Delsarte–Yudin and Cohn–Woo three-point bounds for 24 axes on ℝP⁶ with the Gaussian core exp(−5r²)

N = 24 undirected axes in ℝ⁷ act as classical particles. Two at an angle θ have the distance r = sin θ. The energy E sums exp(−5r²) over all 276 pairs, and E₀ is its minimum.

Bounds are rounded outwards (lower ones down, upper ones up). The percentages that pairs and triples leave or close come from the printed bounds.

With t = cos²θ, a pair has f(t) = exp(5t − 5). The zonal polynomials of ℝP⁶ are P₁ = (7t − 1)/6, P₂ = (33t² − 18t + 1)/16, P₃ = (143t³ − 143t² + 33t − 1)/32, P₄ = (4199t⁴ − 6188t³ + 2730t² − 364t + 7)/384, … By the addition theorem, each structure factor S_k = 1 + (1/12) Σ_pairs P_k(t) is a sum of squares. For h = Σ c_k P_k,
E = 288 c₀ − 12 h(1) + Σ_pairs (f − h) + 12 Σ_(k≥1) c_k S_k,
so E₀ ≥ 288 c₀ − 12 h(1) if h ≤ f and c₁, c₂, … ≥ 0.

Where should h touch f? The uniform moments are ⟨t^j⟩ = 1/7, 1/21, … If S₁ to S_m vanished, a particle's 23 partners would have Σ t^j = 24⟨t^j⟩ − 1 = 17/7, 1/7, … up to j = m. Rule m, the Gauss or Radau quadrature for these sums, puts w partners at each root t of a polynomial. As f's derivatives are nonnegative, its Hermite interpolant there is an h ≤ f. Each has c_k ≥ 0, and proves E₀ ≥ 12 Σ w f. The last column is the rule's own 1 + Σ w P_(m+1)(t), which no real configuration can make negative. All entries are calculated from the unrounded t and w.
m | polynomial | t (w) | f(t) | lower bound | S_(m+1)
1 | 161t − 17 | 0.106 (23) | 0.01142 | 3.1529 | 0.23
At m = 2 the rule needs w = −18 at t = 0. Rule 1 has S₃ = 1.8, S₄ = 0.54, S₅ = 1.2, S₆ = 1.0, S₇ = 0.90, and nothing negative up to k = 12, so by duality those degrees add nothing.

The tangent at t = 0.1 is, to 6 decimals,
h = 0.011109 + 0.055545(t − 0.1)
= 0.005554 + 0.055545t
= 0.013489 + 0.04761 P₁.
Here f − h = (t − 0.1)² f⁽²⁾(ξ)/2 ≥ 0, h(1) = 0.061099 and E₀ ≥ 3.151.

Rule 1 needs equiangular axes with Σ_z (x·z)(z·y) = (24/7) x·y. Among the 22 triangles on a pair, positive minus negative products of cosines would number (10/7)/√t = 4.3963, so 13.1982 would be positive, which isn't an integer. About one particle, each of its partners would see others at azimuthal cosines 0.245 (×13.198), −0.481 (×8.802), so (from the unrounded values) their structure factors on S⁵ would start 0, 0, 0.34, 0.19, 2.08, 1.63.

For three distinct particles x, y, z let u = x·y, v = x·z, p = y·z − uv and q = (1 − u²)(1 − v²). The zonal polynomials of the azimuths about x become Q₀ = 1, Q₁ = p, Q₂ = (6p² − q)/5, Q₃ = (8p³ − 3pq)/5, Q₄ = (80p⁴ − 48p²q + 3q²)/35, Q₅ = (24p⁵ − 20p³q + 3pq²)/7, … Averaged over triples, for i, j of the parity of k, M_k[i, j] = 22⟨u^i v^j Q_k⟩ + ⟨u^(i+j) (1 − u²)^k⟩ is positive semidefinite, by the same addition theorem, and the Gram determinant requires q ≥ p². A semidefinite program adds this up to total degree D, and interval arithmetic verifies its bound (D = 20 lost precision and is left out).
D | moments | nearest shells t (w) with w > 0.06, uncertified | lower bound | seconds
8 | 14 | 0.11 (23) | no gain | 0.2
12 | 33 | 0.11 (23) | no gain | 0.3
16 | 63 | 0.11 (23) | no gain | 1.3

The best of 1000 numerical descents has, numerically, 5 kinds of site (10 + 10 + 2 + 1 + 1), with t from 0.023 to 0.217. Its verified energy gives 3.1529 ≤ E₀ ≤ 3.1925. Random positions average 6.374, so the correlation energy (the amount that the upper bound saves) is 3.182. Pairs alone leave 1.2% of the correlation energy. Triples close 0% of that at D = 8, 0% at D = 12 and 0% at D = 16, leaving 1.2%.